LiHe₂⁶⁺ as a scalene triangle: a lower bound from the local energy of a combination of Slater functions

An electron moves around these fixed nuclei, with positions (x, y, z) in bohr:
  1: charge 3 at (−0.02, 0.11, 0)
  2: charge 2 at (−0.35, −0.2, 0)
  3: charge 2 at (0.43, −0.18, 0)
E is the ground-state energy. In atomic units, without the constant repulsion between the nuclei, H = −∇²/2 + V, where V is the sum over the nuclei of −(charge)/(distance from the nucleus). Write Δ for ∇².
A variational calculation with many Gaussians gives E ≈ −12.448 (computed). The task is to prove a lower bound without a basis set.

Terms that are alike share a coefficient, and are written as sums:
  Σ is over all the nuclei
  Σ_A is over nucleus 1
  Σ_B is over nucleus 2
  Σ_C is over nucleus 3
  Σ_K is over the pair (1, 2), 0.45 apart
  Σ_L is over the pair (1, 3), 0.54 apart
  Σ_M is over the pair (2, 3), 0.78 apart
Inside a sum, a is the electron's distance from the first nucleus and b from the second. So |∇a| = 1 and Δa = 2/a, and c = ∇a·∇b is the cosine of the angle between the directions to the two nuclei. Also r² = x² + y² + z².

For a positive function P, which may have cusps but no kink across a surface, the local energy of φ = P is
  W = Hφ/φ = V − ΔP/(2P).
For any state ψ, integration by parts gives ⟨ψ|H − W|ψ⟩ = ∫|∇ψ − ψ∇φ/φ|²/2 ≥ 0, so E ≥ inf W (Barta's inequality). If P is a linear combination of fixed functions, W ≥ a given bound is one linear constraint on the coefficients for each point, so the best bound comes from linear programs, and needs no integrals. Only a few constraints are active. Adding a multiple of f to P changes W at the rate ((V − W)f − Δf/2)/P. The sum of these rates, weighted by the active constraints' Lagrange multipliers, is the rate at which the best bound starts to change, so it gives the coefficient's sign. The exception is an f that outgrows P far away, as a negative coefficient would then make P negative. Limits are for ε → 0⁺. Where W diverges, the constraint is that its leading coefficient is not negative, and the rates are those of that coefficient. The rates use the printed coefficients. Multipliers and optimized values are only computed. The multipliers add up to 1, apart from those where W diverges, and negligible ones are left out. “Proved” means that P > 0 and W ≥ the bound were verified for all configurations by interval arithmetic on boxes, with 1/r as a coordinate far away, and with each pole bounded through its coefficient. Proved bounds are rounded down, and the gaps and their percentages come from the bounds and E as printed.

Far away, W tends to −k²/2 if P falls off as exp(−kr), so the bound can only approach E if k ≤ √(−2E) ≈ 4.99. Start with equal orbitals on all the nuclei, P = Σ(exp(−4.3a)). At a nucleus, W has a pole with coefficient 4.3/P minus the charge. For one nucleus of each kind:
  nucleus 1: P ≈ 1.243, coefficient 0.459
  nucleus 2: P ≈ 1.178, coefficient 1.650
  nucleus 3: P ≈ 1.135, coefficient 1.789
No pole is negative, and E ≥ −17.7 is proved, which leaves a gap of 5.3 to the computed E. W is lowest at (−0.02, −0.09, 0), 0.20 from nucleus 1, which is constraint (1).

Each new term comes from a scan of simple ones, with exponents and constants sized from the variational calculation. Every candidate in turn is added, with all the coefficients roughly optimized, and is set aside if that fails or makes them very large. One of the rest is picked by how close its bound comes to the computed E, with a penalty for a long formula. The other candidates shown are sampled afterwards, favouring those that gain, but leaving out any that beat it or nearly tie. Pairs of the candidates shown are tried too, though some may be skipped. A pair is kept only if it looks clearly better than those tried that include the term picked and have no tiny coefficient. The search also tries dropping a term that it added earlier. These tries are reported only when they are adopted.

Round 1. About 130 candidates are tried for a term βf, including these:
  f = Σ_M((a − b) exp(−4.3a)), Δf = Σ_M((2/a − 8.6(a − b)/a − 2/b + 8.6(c − 1) + 18.49(a − b)) exp(−4.3a)).
  f = y exp(−6√(0.1 + r²)), Δf = (36r²y/(0.1 + r²) + 6r²y/((0.1 + r²)√(0.1 + r²)) − 30y/√(0.1 + r²)) exp(−6√(0.1 + r²)).
  f = exp(−6√(0.1 + r²)), Δf = (36r²/(0.1 + r²) + 6r²/((0.1 + r²)√(0.1 + r²)) − 18/√(0.1 + r²)) exp(−6√(0.1 + r²)).
  f = Σ_C(a exp(−15a)), Δf = Σ_C((2/a − 60 + 225a) exp(−15a)).
With all the coefficients optimized again:
  f | rate at (1) | best β | bound
  Σ_M((a − b) exp(−4.3a)) | 2.2 | 0.70 | −16.5
  y exp(−6√(0.1 + r²)) | −0.57 | −2.9 | −17.1
  exp(−6√(0.1 + r²)) | 3.1 | 1.2 | −15.6
  Σ_C(a exp(−15a)) | −0.036 | −6.8 | −17.4
Keep exp(−6√(0.1 + r²)), so that P = Σ(exp(−4.3a)) + β exp(−6√(0.1 + r²)).
With β = 1.2, E ≥ −15.7 is proved, which leaves a gap of 3.3.
At the optimum, the active constraints are:
  (1) (−0.15, 0.01, 0), 0.16 from nucleus 1: multiplier 0.56
  (2) (−0.05, 0.05, 0), 0.067 from nucleus 1: multiplier 0.44

Round 2. About 130 candidates are tried for a term γf, including these:
  f = Σ_M(ab exp(−2.15a − 2.15b)), Δf = Σ_M((2a/b + 2b/a − 4.3a(2 + c) − 4.3b(2 + c) + 2c + 9.245ab(1 + c)) exp(−2.15a − 2.15b)). It outgrows P far away, so γ ≥ 0.
  f = Σ_A(a exp(−6a)), Δf = Σ_A((2/a − 24 + 36a) exp(−6a)).
  f = Σ_M(exp(−2.15a − 2.15b)/(a + b)), Δf = Σ_M((−4.3/(a(a + b)) − 4.3/(b(a + b)) + 9.245(1 + c)/(a + b) − 2/(a(a + b)²) − 2/(b(a + b)²) + 8.6(1 + c)/(a + b)² + 4(1 + c)/(a + b)³) exp(−2.15a − 2.15b)).
  f = Σ_K(exp(−4.3a − 2.15b)), Δf = Σ_K((−8.6/a − 4.3/b + 4.6225(5 + 4c)) exp(−4.3a − 2.15b)).
  f = Σ_M(b exp(−4.3a)), Δf = Σ_M((2/b − 8.6b/a + 18.49b − 8.6c) exp(−4.3a)). It outgrows P far away, so γ ≥ 0.
  f = Σ_A(exp(−4.3a)/(0.3 + a)), Δf = Σ_A((−8.6/(a(0.3 + a)) + 18.49/(0.3 + a) − 2/(a(0.3 + a)²) + 8.6/(0.3 + a)² + 2/(0.3 + a)³) exp(−4.3a)).
  f = Σ_M(ab exp(−3a − 3b)), Δf = Σ_M((2a/b + 2b/a − 6a(2 + c) − 6b(2 + c) + 2c + 18ab(1 + c)) exp(−3a − 3b)).
With all the coefficients optimized again:
  f | rates at (1), (2) | weighted sum | best γ | bound
  Σ_M(ab exp(−2.15a − 2.15b)) | −0.27, −0.79 | −0.50 | no gain (meaning under about 1% of what is left to gain)
  Σ_A(a exp(−6a)) | 0.31, −3.7 | −1.5 | −1.7 | −14.6
  Σ_M(exp(−2.15a − 2.15b)/(a + b)) | −0.49, −3.7 | −1.9 | −0.16 | −15.4
  Σ_K(exp(−4.3a − 2.15b)) | 4.9, 7.7 | 6.1 | 0.93 | −14.5
  Σ_M(b exp(−4.3a)) | −2.3, −3.5 | −2.8 | no gain
  Σ_A(exp(−4.3a)/(0.3 + a)) | 3.5, 65 | 31 | 0.14 | −14.3
  Σ_M(ab exp(−3a − 3b)) | −0.074, −0.33 | −0.19 | −3.0 | −15.1
Keep Σ_A(exp(−4.3a)/(0.3 + a)), so that P = Σ(exp(−4.3a)) + β exp(−6√(0.1 + r²)) + γ Σ_A(exp(−4.3a)/(0.3 + a)).
With γ = 0.14 and β = 5, E ≥ −14.31 is proved, which leaves a gap of 1.9.

Round 3. About 130 candidates are tried for a term δf, including these:
  f = exp(−4.3√(0.5 + r²)), Δf = (18.49r²/(0.5 + r²) + 4.3r²/((0.5 + r²)√(0.5 + r²)) − 12.9/√(0.5 + r²)) exp(−4.3√(0.5 + r²)).
  f = Σ_M((b² − a²) exp(−15b)), Δf = Σ_M((30a²/b − 90b − 225a² + 60ac + 225b²) exp(−15b)).
  f = Σ_K((b − a) exp(−4.3b)), Δf = Σ_K((−2/a + 2/b − 8.6(b − a)/b + 8.6(c − 1) + 18.49(b − a)) exp(−4.3b)).
  f = Σ_B(a² exp(−15a)), Δf = Σ_B((6 − 90a + 225a²) exp(−15a)).
  f = Σ_L((a − b) exp(−4.3a)), Δf = Σ_L((2/a − 8.6(a − b)/a − 2/b + 8.6(c − 1) + 18.49(a − b)) exp(−4.3a)).
  f = Σ_M(exp(−3.44a − 0.86b)), Δf = Σ_M((−6.88/a − 1.72/b + 0.7396(17 + 8c)) exp(−3.44a − 0.86b)).
With all the coefficients optimized again:
  f | best δ | bound
  exp(−4.3√(0.5 + r²)) | −0.37 | −14.23
  Σ_M((b² − a²) exp(−15b)) | no gain
  Σ_K((b − a) exp(−4.3b)) | 0.76 | −13.90
  Σ_B(a² exp(−15a)) | 3.7 | −14.18
  Σ_L((a − b) exp(−4.3a)) | −0.22 | −14.18
  Σ_M(exp(−3.44a − 0.86b)) | 0.76 | −14.10
Keep Σ_K((b − a) exp(−4.3b)), so that P = Σ(exp(−4.3a)) + β exp(−6√(0.1 + r²)) + γ Σ_A(exp(−4.3a)/(0.3 + a)) + δ Σ_K((b − a) exp(−4.3b)).
With δ = 0.7, γ = 0.08 and β = 3.4, E ≥ −13.94 is proved, which leaves a gap of 1.5.

Round 4. So far k = 4.3. Try other values in P = Σ(exp(−ka)) + β exp(−6√(0.1 + r²)) + γ Σ_A(exp(−ka)/(0.3 + a)) + δ Σ_K((b − a) exp(−kb)), optimizing the coefficients for each:
  k = 3.5: −14.88
  k = 3.9: −13.97
  k = 4.3: −13.90
  k = 4.6: −14.28
  k = 4.9: −14.82
So k stays at 4.3.

Round 5. About 130 candidates are tried for a term ηf, including these:
  f = Σ_A(a exp(−4.3a)), Δf = Σ_A((2/a − 17.2 + 18.49a) exp(−4.3a)). It outgrows P far away, so η ≥ 0.
  f = Σ_B(a² exp(−15a)).
  f = Σ_L((a − b)² exp(−2.15a − 2.15b)), Δf = Σ_L((4(a − b)/a − 4.3(a − b)²/a − 4(a − b)/b − 4.3(a − b)²/b + 4(1 − c) + 9.245(1 + c)(a − b)²) exp(−2.15a − 2.15b)).
  f = Σ_M(ab exp(−3a − 3b)).
  f = Σ_L((b − a) exp(−4.3b)), Δf = Σ_L((−2/a + 2/b − 8.6(b − a)/b + 8.6(c − 1) + 18.49(b − a)) exp(−4.3b)).
With all the coefficients optimized again:
  f | best η | bound
  Σ_A(a exp(−4.3a)) | 0.45 | −13.85
  Σ_B(a² exp(−15a)) | −8.5 | −13.87
  Σ_L((a − b)² exp(−2.15a − 2.15b)) | −1.7 | −13.56
  Σ_M(ab exp(−3a − 3b)) | 1.6 | −13.82
  Σ_L((b − a) exp(−4.3b)) | 0.85 | −13.35
Keep Σ_L((b − a) exp(−4.3b)), so that P = Σ(exp(−4.3a)) + β exp(−6√(0.1 + r²)) + γ Σ_A(exp(−4.3a)/(0.3 + a)) + δ Σ_K((b − a) exp(−4.3b)) + η Σ_L((b − a) exp(−4.3b)).
With η = 0.85, δ = 0.86, γ = 0.03 and β = 1.4, E ≥ −13.37 is proved, which leaves a gap of 0.92.
At the optimum, the active constraints are:
  (1) (0.01, −0.42, 0), 0.42 from nucleus 2: multiplier 0.95
  (2) (−0.06, 0.04, 0), 0.081 from nucleus 1: multiplier 0.05
  (3) (ε − 0.35, −0.2, 0), on nucleus 2: the coefficient of 1/ε in W, multiplier 0.24
  (4) (0.43 + ε, −0.18, 0), on nucleus 3: the coefficient of 1/ε in W, multiplier 0.2

Round 6. About 130 candidates are tried for a term ζf, including these:
  f = Σ_M((a − b)² exp(−2.15a − 2.15b)), Δf = Σ_M((4(a − b)/a − 4.3(a − b)²/a − 4(a − b)/b − 4.3(a − b)²/b + 4(1 − c) + 9.245(1 + c)(a − b)²) exp(−2.15a − 2.15b)).
  f = Σ_M(ab exp(−2.15a − 2.15b)). It outgrows P far away, so ζ ≥ 0.
  f = Σ_M(b exp(−4.3a)). It outgrows P far away, so ζ ≥ 0.
  f = Σ_B(a exp(−4.3a)), Δf = Σ_B((2/a − 17.2 + 18.49a) exp(−4.3a)). It outgrows P far away, so ζ ≥ 0.
With all the coefficients optimized again:
  f | rates at (1), (2), (3), (4) | weighted sum | best ζ | bound
  Σ_M((a − b)² exp(−2.15a − 2.15b)) | −0.96, −0.34, 0.35, 0.41 | −0.76 | −0.56 | −13.14
  Σ_M(ab exp(−2.15a − 2.15b)) | 0.23, −0.60, −0.17, −0.20 | 0.11 | 0.81 | −13.30
  Σ_M(b exp(−4.3a)) | −1.6, −3.0, 2.0, −0.047 | −1.2 | no gain
  Σ_B(a exp(−4.3a)) | 0.69, −1.5, −1.2, −0.075 | 0.28 | 0.16 | −13.32
Keep Σ_M((a − b)² exp(−2.15a − 2.15b)), so that P = Σ(exp(−4.3a)) + β exp(−6√(0.1 + r²)) + γ Σ_A(exp(−4.3a)/(0.3 + a)) + δ Σ_K((b − a) exp(−4.3b)) + η Σ_L((b − a) exp(−4.3b)) + ζ Σ_M((a − b)² exp(−2.15a − 2.15b)).
With ζ = −0.6, η = 0.54, δ = 0.76, γ = 0.043 and β = 1.8, E ≥ −13.17 is proved, which leaves a gap of 0.72.

In all, P = Σ(exp(−4.3a)) + 1.8 exp(−6√(0.1 + r²)) + 0.043 Σ_A(exp(−4.3a)/(0.3 + a)) + 0.76 Σ_K((b − a) exp(−4.3b)) + 0.54 Σ_L((b − a) exp(−4.3b)) − 0.6 Σ_M((a − b)² exp(−2.15a − 2.15b))
gives E ≥ −13.17. The gap is 5.8% of the binding energy, −E.